Sums of squares for the gap of an AKLT chain with biaxial anisotropy

On an infinite chain with the Cartesian spin-1 states |x⟩, |y⟩, |z⟩, Ω has amplitudes ⋯A(s₁)A(s₂)⋯, where
A(x) = [[0,3], [3,0]]
A(y) = [[0,5], [−5,0]]
A(z) = [[6,0], [0,−6]]
In H = Σhᵢ, each h projects 2 adjacent sites on the kernel of their density matrix in Ω. Bound the bulk gap Δ.

All bounds are rounded outwards (lower ones down, upper ones up). The percentage width comes from the printed bounds, as does the factor after “at least”, which is rounded down.

The entries of A(s₁)A(s₂) give the 2-site states that occur in Ω:
(1,1): 9|xx⟩ − 15|xy⟩ + 15|yx⟩ − 25|yy⟩ + 36|zz⟩
(1,2): −18|xz⟩ − 30|yz⟩ + 18|zx⟩ + 30|zy⟩
(2,1): 18|xz⟩ − 30|yz⟩ − 18|zx⟩ + 30|zy⟩
(2,2): 9|xx⟩ + 15|xy⟩ − 15|yx⟩ − 25|yy⟩ + 36|zz⟩
They span 4 of 9 dimensions. Products of length 2 span all 2×2 matrices and 3 sites have exactly 4 zero-energy states. So on any longer stretch those differ only by their end indices, and Ω is the infinite chain's only one. The range of h, split into the parts P that it does not mix, is the orthogonal complement, spanned by these vectors:
P₁: 4|xx⟩ − |zz⟩; |xx⟩ + 9|yy⟩ + 6|zz⟩
P₂: |xy⟩ + |yx⟩
P₃: |xz⟩ + |zx⟩
P₄: |yz⟩ + |zy⟩

The transfer map E(X) = ΣA(s)XA(s)ᵀ is [[36,34], [34,36]] on X₁₁,X₂₂ and [[−36,−16], [−16,−36]] on X₁₂,X₂₁. From (x + 52)(x + 20)(x − 2)(x − 70) = 0 its top eigenvalue is λ = 70, with left eigenvector L = diag(1, 1) and right R = diag(1, 1). The next in modulus is −52, so the correlation length is 3.36.

One site has density matrix [[9,0,0], [0,25,0], [0,0,36]]/70. A single mode Σₓe^(ikx)(Oₓ − ⟨O⟩)Ω is orthogonal to Ω, so Δ is at most its energy f/S, where f and S are the Fourier sums over all x of ⟨O₀†HOₓ⟩ and of the connected Cₓ = ⟨O₀†Oₓ⟩. Leaving out each O that repeats a bound:
O | ⟨O⟩ | C₀, C₁, C₂ | f | k | S | Δ ≤
|x⟩⟨x| | 9/70 | 549/4900, 0, 0 | 0.1438 − 0.08032 cos k | 0 | 549/4900 | 0.567
|x⟩⟨y| | 0 | 5/14, −9/196, −9/6860 | 39175/98098 − (7075/49049) cos k | 0 | 125/476 | 34/35
|x⟩⟨z| | 0 | 18/35, −81/1225, 162/8575 | 0.575 − 0.0461 cos k | π | 612/875 | 0.889
|y⟩⟨y| | 5/14 | 45/196, 0, 0 | 0.405 − 0.0541 cos k | 0 | 45/196 | 1.53
|y⟩⟨z| | 0 | 18/35, −9/49, 234/1715 | 0.583 − 0.0543 cos k | π | 68/35 | 0.329
|z⟩⟨x| | 0 | 9/70, −81/1225, 162/8575 | 0.1091 − 0.07602 cos k | π | 549/1750 | 0.591
|z⟩⟨y| | 0 | 5/14, −9/49, 234/1715 | 0.303 − 0.0479 cos k | π | 25/14 | 0.197
|z⟩⟨z| | 18/35 | 306/1225, 0, 0 | 0.436 − 0.0633 cos k | 0 | 306/1225 | 1.50
Optimizing a plane wave of one tensor B that replaces the A's on 1, 2, 3, 4, 5 sites (8, 24, 72, 216, 648 parameters, 2 s) gives Δ ≤ 0.04242, 0.04230, 0.04230, 0.04230, 0.04230 at k = π.

A short certificate, checked exactly, is M = 0.5{h₁,h₂} + 0.5{h₂,h₃} + {h₁,h₃} + ΣᵢΣ_P aᵢ(P) Pᵢ ≥ 0, where h = ΣP:
P | a₁, a₂, a₃ | 1 − Σa
P₁ | 0.2, 0.5, 0.27 | 0.03
P₂, P₃ | 0.25, 0.5, 0.22 | 0.03
P₄ | 0, 0.8, 0.17 | 0.03
The anticommutators have total weight 1 at each distance up to 2, as in H², and farther terms commute and have products ≥ 0. So the translates of M add up to at most H² − 0.03H, and Δ ≥ 0.03.

Lower bounds. Let εₘ be the least nonzero level of m consecutive terms with open ends. Terms more than 1 apart commute, so their products are ≥ 0, and ‖h‖ ≤ 1. Squaring the block and adding its translates, as Knabe did, then gives Δ ≥ (mεₘ − 1)/(m − 1), which no length below makes positive. Gosset and Mozgunov's weights j(m + 1 − j) on the terms give (35/32)(ε₅ − 1/7) at m = 5. More flexibly, a semidefinite program makes Σᵢⱼhᵢhⱼ/(m − |i − j|) − γΣhᵢ/m + Y⊗1 − 1⊗Y ≥ 0 on the block, where Y acts on the excited states of m − 1 terms, within each class of strings that they connect. Over all translates Y cancels and only distant products are missing, so H² ≥ γH and Δ ≥ γ.
m | largest matrix | εₘ ≥ | Gosset–Mozgunov | unknowns in Y | γ | seconds
2 | 7 | 1/2 | none | 6 | none | <0.01
3 | 21 | 0.3152 | 0.0211 | 78 | 0.0361 | 0.04
4 | 61 | 0.2215 | 0.0255 | 780 | 0.04149 | 0.4
5 | 183 | 0.1685 | 0.0280 | 7260 | 0.04212 | 65

What mattered at m = 4. Each version of that inequality is limited by a worst block state (uncertified), whose products at distance 0, 1, … add up to about the best γ, in units of its energy. With Y = 0 it has 14, 36, 36, 14% of its energy on successive terms, whereas Y forces equal shares.
version | % of its energy in the leading parts of h | products by distance | γ
Y = 0 | P₁: 41, P₃: 33, P₂: 26, the rest: <1 | 1.000, −1.040, 0.004, 0.0001 | none
no products beyond distance 1 | P₁: 43, P₃: 34, P₂: 22, P₄: 1 | 1.0000, −0.9696 | 0.0303
full | P₁: 39, P₃: 35, P₂: 26, the rest: <1 | 1.0000, −0.9620, 0.0034, ≈0 | 0.04149
The best trial state puts 23, 32, 45, <1% of its energy in P₁, P₂, P₃, P₄.

So 0.04212 ≤ Δ ≤ 0.04230, a width of 0.43% of the upper bound. The level ε₅ exceeds Δ by a factor of at least 3.9. A ring of 9 sites has gap 0.0997 (uncertified), but these bounds are for the infinite chain.